Six strictly correlated electrons in a row of four model atoms

On a continuous line, the density ρ is a sum of normalized peaks, with weights 0.75 for exp(−1.5|x|), 2 for exp(−2|x − 3|), 1 for exp(−1.5|x − 5|) and 2.25 for exp(−3|x − 8|). Pairs at distance d repel with w = 1/d − 1/√(d² + 16). V is the least mean repulsion of any plan, a joint distribution of the six positions with density ρ.

Bounds on the repulsion are rounded outwards (lower ones down, upper ones up). Gaps come from the printed numbers.

Let N(x) be the mean number to the left of x. For falling, convex w, Seidl's plan is optimal (Colombo, De Pascale and Di Marino): draw t uniformly from (0, 1), and put the electrons where N(x) = t, t + 1, t + 2, t + 3, t + 4 and t + 5. It keeps the count in every interval as steady as whole numbers allow. Here the electrons' territories meet at x = 2.31, 3.13, 4.63, 7.51 and 8.04.

To bound its energy, cut t into K equal slices. Since w is convex, a pair's mean repulsion in a slice is at least w at its mean distance (Jensen), and at most the chord of w there, drawn across all distances that the positions' ranges allow (w at the least, if they are unbounded). For K = 5, with the chords from unrounded positions:
t | ranges of the positions | mean positions | repulsion ≥ | ≤
0 to 0.2 | −∞ to −0.42, 2.31 to 2.59, 3.13 to 3.27, 4.63 to 4.96, 7.51 to 7.70, 8.04 to 8.12 | −1.089, 2.466, 3.194, 4.806, 7.616, 8.077 | 4.29 | 4.74
0.2 to 0.4 | −0.42 to 0.04, 2.59 to 2.78, 3.27 to 3.46, 4.96 to 5.26, 7.70 to 7.82, 8.12 to 8.21 | −0.166, 2.690, 3.359, 5.099, 7.764, 8.161 | 4.85 | 5.20
0.4 to 0.6 | 0.04 to 0.57, 2.78 to 2.91, 3.46 to 3.75, 5.26 to 5.81, 7.82 to 7.91, 8.21 to 8.35 | 0.274, 2.845, 3.593, 5.498, 7.867, 8.275 | 4.67 | 5.04
0.6 to 0.8 | 0.57 to 1.71, 2.91 to 3.01, 3.75 to 4.18, 5.81 to 7.08, 7.91 to 7.98, 8.35 to 8.58 | 1.111, 2.963, 3.950, 6.441, 7.945, 8.450 | 4.24 | 4.93
0.8 to 1 | 1.71 to 2.31, 3.01 to 3.13, 4.18 to 4.63, 7.08 to 7.51, 7.98 to 8.04, 8.58 to ∞ | 2.06, 3.07, 4.41, 7.34, 8.01, 8.92 | 4.48 | 5.96

Averaging over the slices, with the last upper bound standing for V in gap/V:
K | V ≥ | V ≤ | gap/V | time
1 | 3.91 | no bound | – | 0.02 s
2 | 4.23 | 8.76 | 99.01% | 0.03 s
5 | 4.506 | 5.174 | 15% | 0.06 s
20 | 4.569 | 4.622 | 1.2% | 0.2 s
100 | 4.5747 | 4.5783 | 0.079% | 1 s
500 | 4.57518 | 4.57551 | 0.0072% | 5 s

The dual certificate is the Kantorovich potential u, whose slope at x is the leftward force from the other electrons when one is at x. With u(−∞) = 0, uncertified and from unrounded positions:
x | ρ | N(x) | the others | u′ | u
−2 | 0.028 | 0.019 | 2.3, 3.1, 4.7, 7.5, 8.0 | 0.06 | 0.14
−1 | 0.13 | 0.084 | 2.4, 3.2, 4.8, 7.6, 8.1 | 0.12 | 0.23
0 | 0.57 | 0.378 | 2.8, 3.4, 5.2, 7.8, 8.2 | 0.20 | 0.38
1 | 0.16 | 0.686 | 3.0, 3.9, 6.3, 7.9, 8.4 | 0.36 | 0.64
2 | 0.31 | 0.872 | 3.1, 4.4, 7.3, 8.0, 8.7 | 1.08 | 1.27
3 | 2.0 | 1.771 | 1.5, 4.1, 6.9, 8.0, 8.5 | 0.42 | 3.01
4 | 0.44 | 2.725 | 1.3, 3.0, 6.6, 8.0, 8.5 | −0.86 | 1.69
5 | 0.79 | 3.232 | −0.3, 2.6, 3.3, 7.7, 8.1 | −0.31 | 1.18
6 | 0.18 | 3.639 | 0.7, 2.9, 3.8, 7.9, 8.4 | 0.11 | 1.06
7 | 0.21 | 3.781 | 1.6, 3.0, 4.1, 8.0, 8.5 | 1.29 | 1.61
8 | 3.4 | 4.869 | 2.0, 3.1, 4.3, 7.3, 8.7 | −0.18 | 5.13
9 | 0.17 | 5.943 | 2.2, 3.1, 4.5, 7.4, 8.0 | −1.47 | 1.33

Moving the peaks, with their shapes fixed (K = 200):
centres | V ≥ | V ≤
0, 1.5, 2.5, 4 | 7.8485 | 7.8503
0, 2.25, 3.75, 6 | 5.6257 | 5.6272
0, 4.5, 7.5, 12 | 3.6916 | 3.6928
0, 6, 10, 16 | 3.3696 | 3.3709